Deep tunnelling of CD₃ in ethylphosphine

The CD₃ group of ethylphosphine (SMILES CCP), with the dihedral C–C–P–(lone pair) near 60°, turns about its C–C bond. In cm⁻¹, on 2π-periodic functions,

H = −3.25 d²/dφ² + V, V = 1043(1 − cos 3φ)/2 + 2(1 − cos 6φ)/2.

V was fitted to MP2/def2-TZVP energies along a relaxed scan, and F = 3.25 comes from the reduced moment of inertia; the rounded numbers define H.

The ground state, of energy E₀, has period 2π/3. The lowest level whose state gains a phase exp(2πi/3) over that angle lies higher by δ. Bound δ without subtracting two energies. All claims are about this model, not about experiment.

Bounds on E₀, δ and the integrals M and R are rounded outwards (lower ones down, upper ones up), but the tabulated q± and ψ± to the nearest. Ratios, percentages and bounds on δ come from the printed numbers.

Put θ = 3φ, let ψ be the ground state, and write M = ∫ψ² dθ and R = ∫ψ⁻² dθ over one period. Write the other state as fψ, with f(θ + 2π) = exp(2πi/3)f(θ). Then δ = min 29.25∫ψ²|f′|²/∫ψ²|f|². Over any period f changes by √3|f|, so by Cauchy–Schwarz 3|f|² ≤ R∫ψ²|f′|², and δ ≥ 87.75/(MR). Since 4·2 < 1043, V rises all the way from θ = 0 to π, and ψ falls. Now try f = 1 + (exp(2πi/3) − 1)t, with t(θ) = R⁻¹∫₀^θ ψ⁻². It has |f|² = 1 − 3t(1 − t), and ψ²t ≤ θ/R up to π, so ∫ψ²|f|² ≥ M − 3π²/R and δ ≤ 87.75/(MR − 3π²).

A rough E₀ is enough. With c = cos θ, exp(2.87c) has local energy 282.5707 − 437.5525c + 238.9293c² ≥ 82.2, which is Barta's lower bound. The state cos^12(θ/2) has ⟨c⟩ = 12/13 and energy 29.25·12²/92 + 1043/26 + 2·25/(13·14) ≈ 45.78 + 40.12 + 0.27. So 82.2 ≤ E₀ ≤ 86.2.

Start at the barrier top with ψ = 1, ψ′ = 0, and follow ψ″ = qψ, q = (V − E₀)/29.25, into the well. By Sturm's comparison a larger q makes ψ larger. On 6 steps of 30°, use q₊ = (max V − 82.2)/29.25 or q₋ = (min V − 86.2)/29.25, with values of ψ± at each step's end:

θ | V | q₋ | q₊ | ψ₋ | ψ₊
180° to 150° | 1043.0 to 973.6 | 30.34 | 32.85 | 8.97 | 10.1
150° to 120° | 973.6 to 783.8 | 23.85 | 30.48 | 123 | 184
120° to 90° | 783.8 to 523.5 | 14.95 | 23.98 | 1050 | 2550
90° to 60° | 523.5 to 262.3 | 6.019 | 15.09 | 4810 | 22000
60° to 30° | 262.3 to 70.4 | −0.5413 | 6.156 | 10700 | 102000
30° to 0° | 70.4 to 0.0 | −2.947 | −0.4045 | held | 231000

The first entries are cosh(5.508π/6) and cosh(5.731π/6). ψ₋ is held constant from the step on which it would turn down, since the true ψ keeps rising. Integrating exactly, M ≤ 2∫ψ₊² ≤ 3.47×10¹⁰ and R ≤ 2∫ψ₋⁻² ≤ 0.364, which already proves δ ≥ 6.94×10⁻⁹ cm⁻¹. The table refines the steps, and its starred rows use 85.757 ≤ E₀ ≤ 85.758, from 13 plane waves and a Schur complement.

steps | M | R | δ | upper/lower | time
6 | [1.95×10⁸, 3.47×10¹⁰] | [0.348, 0.364] | [6.94×10⁻⁹, 1.30×10⁻⁶] | 190 | <1 ms
20 | [1.41×10⁹, 7.04×10⁹] | [0.3492, 0.3517] | [3.54×10⁻⁸, 1.79×10⁻⁷] | 5.1 | 2 ms
100 | [2.61×10⁹, 3.92×10⁹] | [0.3495, 0.3506] | [6.38×10⁻⁸, 9.62×10⁻⁸] | 1.51 | 7 ms
500 | [2.95×10⁹, 3.48×10⁹] | [0.34966, 0.35045] | [7.19×10⁻⁸, 8.51×10⁻⁸] | 1.18 | 30 ms
2500 | [3.02×10⁹, 3.40×10⁹] | [0.34968, 0.35043] | [7.36×10⁻⁸, 8.31×10⁻⁸] | 1.13 | 200 ms
2500* | [3.057×10⁹, 3.095×10⁹] | [0.350335, 0.350347] | [8.09×10⁻⁸, 8.20×10⁻⁸] | 1.014 | 200 ms
20000* | [3.0738×10⁹, 3.0786×10⁹] | [0.3503403, 0.3503419] | [8.135×10⁻⁸, 8.149×10⁻⁸] | 1.0017 | 1.3 s

At 2500 steps the rough E₀ accounts for 89% of ln(upper/lower). In the end E₀ is known to 0.001 cm⁻¹ and δ to 1.4×10⁻¹⁰, or 0.17% of itself; subtraction would need both levels to 12 digits (uncertified, it gives 8.1423×10⁻⁸). Half a tunnelling period of the CD₃ group in ethylphosphine is about 0.00021 s. Mathieu's deep-well formula 175.5·√(2/π)·s^(3/4)·exp(−4√s), with s = 1043/29.25 ≈ 35.6581 and the term 2(1 − cos 6φ)/2 ignored, gives 8.65×10⁻⁸, or 1.06 times the lower bound.

Gaps and ratios use the printed bounds unless stated. Intermediate decimals and uncertified values are each rounded from full precision. The final bounds are the row with 20000 steps, and the worked staircase is the first row.